A two-dimensional donor in a disc with a magnetic field: hypervirial bounds

In effective atomic units, H = ½(−i∇ + A)² − 2/r acts in the 2D continuum region r < 1.5, with ψ = 0 at r = 1.5. The vector potential A_φ = ½r describes a uniform field B = 1. States go as e^(imφ). Use moments of the density to locate E, the second level with m = 0, and its force on the wall at r = R = 1.5, meaning −∂E/∂R at fixed potential. Levels are counted within that sector.

Bounds, including intermediate ones, are rounded outwards (lower ones down, upper ones up). Gaps come from the printed numbers.

Here ½(m/r + A_φ)² = 0.125r². With r = 1.5x and e = 4.5E, u = √r × (radial function) obeys −u″ + Qu = eu, where Q = −(1/4)/x² − 6/x + (81/64)x². Let ∫u² dx = 1 and w = u′(1)². For g(0) = 0, the commutator with g∂ + ∂g gives ⟨Dg⟩ = g(1)w, where Dg = ½g‴ + 2(e − Q)g′ − Q′g. So
  g = x: w = 2e + 6⟨1/x⟩ − (81/16)⟨x²⟩
  g = x²: w = 4e⟨x⟩ + ½⟨1/x⟩ + 18 − (243/32)⟨x³⟩
  g = x³: w = 6e⟨x²⟩ + 4 + 30⟨x⟩ − (81/8)⟨x⁴⟩
  g = x⁴: w = 8e⟨x³⟩ + (27/2)⟨x⟩ + 42⟨x²⟩ − (405/32)⟨x⁵⟩
  g = x⁵: w = 10e⟨x⁴⟩ + 32⟨x²⟩ + 54⟨x³⟩ − (243/16)⟨x⁶⟩
  g = x⁶: w = 12e⟨x⁵⟩ + (125/2)⟨x³⟩ + 66⟨x⁴⟩ − (567/32)⟨x⁷⟩
  g = x⁷: w = 14e⟨x⁶⟩ + 108⟨x⁴⟩ + 78⟨x⁵⟩ − (81/4)⟨x⁸⟩
  g = x⁸: w = 16e⟨x⁷⟩ + (343/2)⟨x⁵⟩ + 90⟨x⁶⟩ − (729/32)⟨x⁹⟩
If Dg > 0 inside and g(1) ≤ 0, the two sides have opposite signs, so no level has that e. Dg is linear in e, so checking two energies excludes all between. The windows below are placed knowing the levels, from local-energy bounds.

g = −3x + 36x² − 186x³ + 575x⁴ − 1162x⁵ + 1542x⁶ − 1288x⁷ + 609x⁸ − 123x⁹ has g(1) = 0 and
  x·Dg = e(−6x + 144x² − 1116x³ + 4600x⁴ − 11620x⁵ + 18504x⁶ − 18032x⁷ + 9744x⁸ − 2214x⁹) − 96x + (4365/2)x² − (208301/16)x³ + (266829/8)x⁴ − (141795/4)x⁵ − (105531/32)x⁶ + (327759/8)x⁷ − (637893/16)x⁸ + 26082x⁹ − (443961/32)x¹⁰ + (49815/16)x¹¹.
At e = −23 that is 42x − (2259/2)x² + (202387/16)x³ − (579571/8)x⁴ + (927245/4)x⁵ − (13724475/32)x⁶ + (3645647/8)x⁷ − (4223685/16)x⁸ + 77004x⁹ − (443961/32)x¹⁰ + (49815/16)x¹¹, which stays above 0.13x on 0 < x < 1, coming closest near x = 0.33.
At e = −20 that is 24x − (1395/2)x² + (148819/16)x³ − (469171/8)x⁴ + (787805/4)x⁵ − (11948091/32)x⁶ + (3212879/8)x⁷ − (3755973/16)x⁸ + 70362x⁹ − (443961/32)x¹⁰ + (49815/16)x¹¹, which stays above 1.2x on 0 < x < 1, coming closest near x = 0.36.
This excludes −23 ≤ e ≤ −20.

g = −2x + 24x² − 110x³ + 277x⁴ − 429x⁵ + 408x⁶ − 218x⁷ + 50x⁸ has g(1) = 0 and
  x·Dg = e(−4x + 96x² − 660x³ + 2216x⁴ − 4290x⁵ + 4896x⁶ − 3052x⁷ + 800x⁸) − 8x + (879/2)x² − (16671/8)x³ + (8607/4)x⁴ + (17991/4)x⁵ − (381913/32)x⁶ + (176247/16)x⁷ − (28917/4)x⁸ + (8829/2)x⁹ − (18225/16)x¹⁰.
At e = −15 that is 52x − (2001/2)x² + (62529/8)x³ − (124353/4)x⁴ + (275391/4)x⁵ − (2731993/32)x⁶ + (908727/16)x⁷ − (76917/4)x⁸ + (8829/2)x⁹ − (18225/16)x¹⁰, which stays above 1.7x on 0 < x < 1, coming closest near x = 0.17.
At e = −3 that is 4x + (303/2)x² − (831/8)x³ − (17985/4)x⁴ + (69471/4)x⁵ − (851929/32)x⁶ + (322743/16)x⁷ − (38517/4)x⁸ + (8829/2)x⁹ − (18225/16)x¹⁰, which stays above 0.2x on 0 < x < 1, coming closest near x = 0.48.
This excludes −15 ≤ e ≤ −3.

g = −30x + 386x² − 1630x³ + 2550x⁴ − 269x⁵ − 3278x⁶ + 3211x⁷ − 940x⁸ has g(1) = 0 and
  x·Dg = e(−60x + 1544x² − 9780x³ + 20400x⁴ − 2690x⁵ − 39336x⁶ + 44954x⁷ − 15040x⁸) + 13 + 428x − 14475x² + (789151/8)x³ − (3557315/16)x⁴ + (587775/4)x⁵ + (911593/16)x⁶ − (1288233/16)x⁷ + (929313/16)x⁸ − (260091/4)x⁹ + (171315/8)x¹⁰.
At e = 18 that is 13 − 652x + 13317x² − (619169/8)x³ + (2317885/16)x⁴ + (394095/4)x⁵ − (10417175/16)x⁶ + (11658519/16)x⁷ − (3402207/16)x⁸ − (260091/4)x⁹ + (171315/8)x¹⁰, which stays above 1.5 on 0 < x < 1, coming closest near x = 0.73.
At e = 19 that is 13 − 712x + 14861x² − (697409/8)x³ + (2644285/16)x⁴ + (383335/4)x⁵ − (11046551/16)x⁶ + (12377783/16)x⁷ − (3642847/16)x⁸ − (260091/4)x⁹ + (171315/8)x¹⁰, which stays above 1.8 on 0 < x < 1, coming closest near x = 0.33.
This excludes 18 ≤ e ≤ 19.

Local-energy bounds show that the second level is the only one between e = −3 and 18, with the next Δ ≈ 40.8 higher. For each degree of g, linear programs extend chains of excluded windows inwards from those two values until the steps become small, each aimed part of the way to the known level and checked exactly. On what is left, any g with g(1) = 1 puts w between the extremes of Dg.
degree | new windows | e ≥ | e ≤ | gap/Δ | w ≥ | w ≤ | seconds
4 | 0 | −3 | 18 | 0.51 | – | – | 0.05
6 | 2 | −2 | 18 | 0.49 | 15 | 59 | 0.1
8 | 15 | 3.9 | 12.2 | 0.20 | 26 | 45 | 0.4
10 | 34 | 5.2 | 6.6 | 0.034 | 29.5 | 32.4 | 0.9
12 | 16 | 5.43 | 6.30 | 0.021 | 29.9 | 31.9 | 0.6
14 | 2 | 5.45 | 6.28 | 0.020 | 29.9 | 31.8 | 0.3
16 | 2 | 5.47 | 6.26 | 0.019 | 30.0 | 31.8 | 0.4
The best of these give 1.21 ≤ E ≤ 1.40, and the force w/(2R³) = w/6.75 lies between 4.44 and 4.72.

The eigenfunction has e ≈ 5.81, ⟨1/x⟩ ≈ 3.480, ⟨x⟩ ≈ 0.5482 and ⟨x²⟩ ≈ 0.3410 (uncertified), so the first relation reads w ≈ 11.62 + 20.88 − 1.73 ≈ 30.8.